Ground-state bootstrap of coupled anharmonic modes

On the whole of ℝ², with ħ = 1, H = ½(p_x² + p_y²) + V and
  V = −0.5x² + 0.5x⁴ + 2y² + y⁴ − x²y² + 0.5xy − 0.25y³.
Bound the ground energy E₀ on both sides.

Bounds, including derived ones, are rounded outwards (lower ones down, upper ones up). Widths, growth factors and percentages come from the printed numbers, and keep two significant digits.

The partial derivatives of V are
  V_x = 2x³ − 2xy² − x + 0.5y
  V_y = −2x²y + 4y³ − 0.75y² + 0.5x + 4y
Stationarity, ⟨[H, O]⟩ = 0, gives
  O = xp_x: ⟨p_x²⟩ = 2⟨x⁴⟩ − 2⟨x²y²⟩ − ⟨x²⟩ + 0.5⟨xy⟩
  O = yp_y: ⟨p_y²⟩ = −2⟨x²y²⟩ + 4⟨y⁴⟩ − 0.75⟨y³⟩ + 0.5⟨xy⟩ + 4⟨y²⟩
  O = p_x: 2⟨x³⟩ − 2⟨xy²⟩ − ⟨x⟩ + 0.5⟨y⟩ = 0
  O = p_y: −2⟨x²y⟩ + 4⟨y³⟩ − 0.75⟨y²⟩ + 0.5⟨x⟩ + 4⟨y⟩ = 0
So E₀ = ⟨ε⟩, with ε = 1.5x⁴ − 3x²y² + 3y⁴ − 0.625y³ − x² + xy + 4y².

Every state has ⟨O†O⟩ ≥ 0, and the ground state also has ⟨O†[H, O]⟩ ≥ 0, as O cannot lower its energy. For O = ∂_x + W, with a polynomial W, these are ⟨P⟩ ≥ 0 and ⟨N⟩ ≥ 0, where
  P = xV_x + W² − W_x, N = ½V_xx − 2WV_x + 0.5|∇W|², and likewise in the other variables.

From below:
  O = ∂_x + 0.5x + 0.2y + 0.1y²: P₁ = 2x⁴ − 2x²y² + 0.01y⁴ + 0.1xy² + 0.04y³ − 0.75x² + 0.7xy + 0.04y² − 0.5
  O = ∂_y + 0.2x + 1.8y − 0.1y²: P₂ = −2x²y² + 4.01y⁴ − 0.04xy² − 1.11y³ + 0.04x² + 1.22xy + 7.24y² + 0.2y − 1.8
  ε − 0.5P₁ − 0.5P₂ = 0.5x⁴ − x²y² + 0.99y⁴ − 0.03xy² − 0.09y³ − 0.645x² + 0.04xy + 0.36y² − 0.1y + 1.15
This equals 0.79 + vᵀGv, where the positive pivots of G's Gaussian elimination show that it is a sum of squares:
  v = (y², xy, x², y, 1), G = [0.99, 0, −0.51, −0.045, 0.13; 0, 0.02, 0, −0.015, 0.02; −0.51, 0, 0.5, 0, −0.3225; −0.045, −0.015, 0, 0.1, −0.05; 0.13, 0.02, −0.3225, −0.05, 0.36], pivots ≈ 0.99, 0.020, 0.24, 0.084, 0.013
Hence E₀ ≥ 0.79.

From above:
  O = ∂_x + 2.6x: N₃ = −10.4x⁴ + 10.4x²y² + 8.2x² − 2.6xy − y² + 2.88
  O = ∂_y + 2.7y: N₄ = 10.8x²y² − 21.6y⁴ + 4.05y³ − x² − 2.7xy − 15.6y² − 0.75y + 5.645
  −ε − 0.18N₃ − 0.23N₄ − 0.03V_x − 0.01V_y = 0.372x⁴ − 1.356x²y² + 1.968y⁴ − 0.06x³ + 0.02x²y + 0.06xy² − 0.3465y³ − 0.246x² + 0.089xy − 0.2245y² + 0.025x + 0.1175y − 1.81675
This equals −2.14 + vᵀGv:
  v = (y², x², y, x, 1), G = [1.968, −0.678, −0.17325, 0.03, −0.168; −0.678, 0.372, 0.01, −0.03, −0.136; −0.17325, 0.01, 0.1115, 0.0445, 0.05875; 0.03, −0.03, 0.0445, 0.026, 0.0125; −0.168, −0.136, 0.05875, 0.0125, 0.32325], pivots ≈ 2.0, 0.14, 0.078, 0.0023, 0.029
Hence E₀ ≤ 2.14.

Give weight 1 to x and y and weight 2 to each momentum. Both conditions, for all O up to a total weight, and stationarity, for products of two such O, form a semidefinite program in the moments. Its least and greatest ⟨H⟩ bound E₀, and its duals are checked exactly. The width between the bounds is relative to the zero-point energy, E₀ − min V ≈ 1.50.

constraints | free moments | lower | upper | width | seconds
⟨V⟩ with position moments only | 14 | −0.1478 | none | — | 0.02
weight 2, without ⟨O†[H, O]⟩ ≥ 0 | 11 | 0.89 | none | — | 0.03
weight 2 (8 operators) | 17 | 0.89 | 2.01 | 0.75 | 0.04
weight 3 (16 operators) | 35 | 1.3446 | 1.452 | 0.072 | 0.1
weight 4 (30 operators) | 52 | 1.35395 | 1.3585 | 0.0030 | 0.5
weight 5 (50 operators) | 85 | 1.35406578 | 1.354086 | 1.3×10⁻⁵ | 3
weight 6 (80 operators) | 115 | 1.35406629 | 1.35406648 | 1.3×10⁻⁷ | 11

Trial states give E₀ ≤ 1.370 (Hartree product) and E₀ ≤ 1.35406631 (44 oscillator states a variable). The bootstrap's upper bound passes the first at weight 4.

With constraints left out at weight 4, each bound's distance from the opposite end of the best interval, [1.35406629, 1.35406631], grows by the factor in brackets:

restriction | lower | upper
momenta appear in no product | 1.339 (×130) | 1.98 (×140)
no product of two momenta | 1.35327 (×6.8) | 1.3591 (×1.1)
⟨O†O⟩ only without momenta | 0.91 (×3800) | 1.51 (×35)
⟨O†[H, O]⟩ ≥ 0 only to weight 3, stationarity kept | 1.3446 (×81) | 1.452 (×22)
⟨O†O⟩ only to weight 3 | 1.3456 (×73) | 1.410 (×13)

The same constraints bound other means. The further columns are uncertified.

mean of | certified at weight 4 | a loose optimum at weight 2, without ⟨O†[H, O]⟩ ≥ 0 | Hartree product state
x | [−0.027, −0.015] | −0.0095 | −0.015
y | [0.0312, 0.0324] | 0.041 | 0.029
x² | [0.513, 0.524] | 0.97 | 0.51
y² | [0.22241, 0.22304] | 0.30 | 0.22
xy | [−0.0433, −0.0420] | −0.12 | −0.00045
x⁴ | [0.664, 0.676] | 0.94 | 0.63
p_x² | [0.5387, 0.5455] | 0.27 | 0.54

The covariance of x and y is in [−0.0429, −0.0411], so they are anticorrelated. The variance of x is at least 0.512, so the dipole sum rule makes its polarizability at least 4 × 0.512² ≥ 1.048. A Gaussian with variances 0.45 and 0.21, centred at (−0.01, 0.03), gives E₀ ≤ 1.4073, above the best upper bound by 3.5% of the zero-point energy.